Fermions at fillings 2/7, 4/9 and 3/5 of the lowest Landau level, with V₁ = 1, V₃ = 0.2 and V₅ = 1

Spin-polarized fermions on the infinite plane are confined to the lowest Landau level, with ν particles per flux quantum. A pair with relative angular momentum m costs Vₘ, with V₁ = 1, V₃ = 0.2 and V₅ = 1, and all others zero. We bound e, the least energy per particle, in this projected model.

Bounds are rounded outwards: lower ones down, and upper ones (the trial states' energies) up. Gaps and percentages come from the printed numbers.

The guiding centres Rⱼ have a structure factor s = ⟨|Σⱼ exp(ik·Rⱼ)|²⟩/N ≥ 0, averaged over angles and without the mean density's peak. Write x = k² and [f] = ∫s f exp(−x/2) dx. A particle has on average aₘ = 2ν − 2(−1)ᵐ + [Lₘ] ≥ 0 partners of relative angular momentum m, with Laguerre's Lₘ(x). The statistics make aₘ = 0 for even m. Pairs of holes can't be negative in number either, so aₘ ≥ 8 − 4/ν for odd m. With U = L₁ + 0.2L₃ + L₅ = 11/5 − (33/5)x + (53/10)x² − (17/10)x³ + (5/24)x⁴ − (1/120)x⁵, e = ½ΣVₘaₘ = 2.2ν + 2.2 + [U]/2. Since s ≥ 0, any W ≤ U has [W] ≤ [U]. A certificate is a W whose moment the constraints bound from below. Interval arithmetic proves each inequality for all x > 0.

Those are the pair constraints. For three-fermion operators O, ⟨O†O + OO†⟩ ≥ 0 gives matrix conditions on the same unknowns. T2 is for a pair with odd m and a hole with angular momentum j about it, up to some m + j. Its diagonal is aₘ/4 + [ψ] ≥ 1, where ψ = 2(i!/(i + l)!) xˡ Lᵢ⁽ˡ⁾(x)² exp(−x/2), i = min(m, j) and l = |m − j|. T1 is for three particles, up to some total angular momentum, and starts with 3a₁ + a₃ ≥ 16 − 16/(3ν).

ν = 2/7.
W = −0.713L₀ + 0.55L₁ − 0.323L₂ − 0.135L₄ + 0.928L₅ − 0.036L₆ = 0.271 − 3.788x + 7.607x²/2 − 8.02x³/6 + 3.965x⁴/24 − 0.712x⁵/120 − 0.036x⁶/720 ≤ U

x | 0.5 | 1 | 2 | 4 | 6.4 | 10 | 15.7
U | 0.025 | −0.600 | −0.333 | −3.400 | −8.550 | 16.20 | −665
W | −0.829 | −0.891 | −0.334 | −3.559 | −8.551 | 14.82 | −665

So [W] = −5.37 − 0.542ν + 0.55a₁ + 0.928a₅, and e ≥ 99/35 − 19337/7000 = 463/7000.

ν = 4/9. Use T2 for m = 5 and j = 3, with ψ = (1/10)x²(10 − 10x + (5/2)x² − (1/6)x³)² exp(−x/2). The optimum with pair constraints alone violates it, with a₅/4 + [ψ] = 0.272.
W = −1.703L₀ − 1.023L₂ − 0.401L₄ + 0.69825L₅ − 0.114L₆ + 0.181ψ = −2.54275 + 0.84275x + 1.8435x²/2 − 3.0985x³/6 + 1.38025x⁴/24 − 0.01425x⁵/120 − 0.114x⁶/720 + 0.181ψ ≤ U

x | 0.5 | 1 | 2.3 | 5 | 7 | 10 | 18.5
U | 0.025 | −0.600 | −0.333 | −6.633 | −7.250 | 16.20 | −2720
W | −1.841 | −1.178 | −0.335 | −6.635 | −10.39 | −12.92 | −2730

So [W] = −7.6975 + 5.0855ν + 0.653a₅ + 0.181(a₅/4 + [ψ] − 1), and e ≥ 143/45 − 97871/36000 = 16529/36000.

ν = 3/5. Take W = U.

So [W] = −844/225 + 0.4(a₁ − 4/3) + (a₅ − 4/3) + 0.2(3a₁ + a₃ − 64/9), and e ≥ 3.52 − 422/225 = 74/45.

Upper bounds come from Hartree–Fock states. Uniform occupation gives 2νΣVₘ, and each density wave adds its direct energy less its exchange. Laughlin's 1/p state has aₘ = 0 for m < p, so its energy is at most the largest that the constraints then allow. Three crystals that converged poorly are left out.

State | ν = 2/7 | ν = 4/9 | ν = 3/5
uniform occupation | 1.258 | 1.96 | 2.640
stripes | 0.701 (period 2.9) | 1.47 (period 2.9) | 2.294 (period 2.9)
triangular Wigner crystal | 1.020 | 1.68 | 2.500 (of holes)
triangular crystal of 2-particle bubbles | 0.814 | – | –
triangular crystal of 3-particle bubbles | 0.881 | – | 2.371 (of holes)
Laughlin fluid | 2.064 (1/3 with quasiholes) | – | –
domains of Laughlin's 1/3 and 2/3 | – | 2.52 | 3.006

Optimized lower bounds follow, first from the pair constraints up to a given m, and last with one group of them left out.

Constraints | ν = 2/7 | ν = 4/9 | ν = 3/5 | Time
m ≤ 5 | 0 | 0.31 | 1.585 | 0.02 s
m ≤ 7 | 0.067 | 0.43 | 1.673 | 0.03 s
m ≤ 11 | 0.075 | 0.43 | 1.675 | 0.06 s
m ≤ 15 | 0.085 | 0.44 | 1.682 | 0.06 s
m ≤ 19 | 0.086 | 0.44 | 1.685 | 0.09 s
pairs and T1 to 15 | 0.086 | 0.85 | 1.832 | 0.2 s
pairs and T2 to 4 | 0.086 | 0.44 | 1.685 | 0.1 s
pairs and T2 to 10 | 0.108 | 0.80 | 1.815 | 0.5 s
pairs and T1 to 15 and T2 to 16 | 0.149 | 0.96 | 1.900 | 1.1 s
m ≤ 19 without aₘ ≥ 0 | −1.065 | 0.15 | 1.685 | –
m ≤ 19 without hole pairs | – | – | 1.340 | –

With gaps relative to the best trial energy:
At ν = 2/7, 0.149 ≤ e ≤ 0.701 (79%); T1 and T2 close 10% of the gap that pairs leave.
At ν = 4/9, 0.96 ≤ e ≤ 1.47 (35%); T1 and T2 close 50% of the gap that pairs leave.
At ν = 3/5, 1.900 ≤ e ≤ 2.294 (17%); T1 and T2 close 35% of the gap that pairs leave.

The first amplitudes at the relaxations' optima are uncertified, and 0 means under 0.0005.

m | 1 | 3 | 5 | 7
ν = 2/7: aₘ with pair constraints | 0 | 0.87 | 0 | 5.47
with T1 and T2 | 0 | 1.49 | 0 | 2.54
in the best trial state | 0.53 | 1.56 | 0.56 | 1.08
ν = 4/9: aₘ with pair constraints | 0 | 4.45 | 0 | 0.20
with T1 and T2 | 1.06 | 2.07 | 0.46 | 2.54
in the best trial state | 1.15 | 2.24 | 1.34 | 1.68
ν = 3/5: aₘ with pair constraints | 1.33 | 3.52 | 1.33 | 3.22
with T1 and T2 | 1.71 | 2.94 | 1.50 | 2.62
in the best trial state | 1.97 | 2.71 | 2.08 | 2.34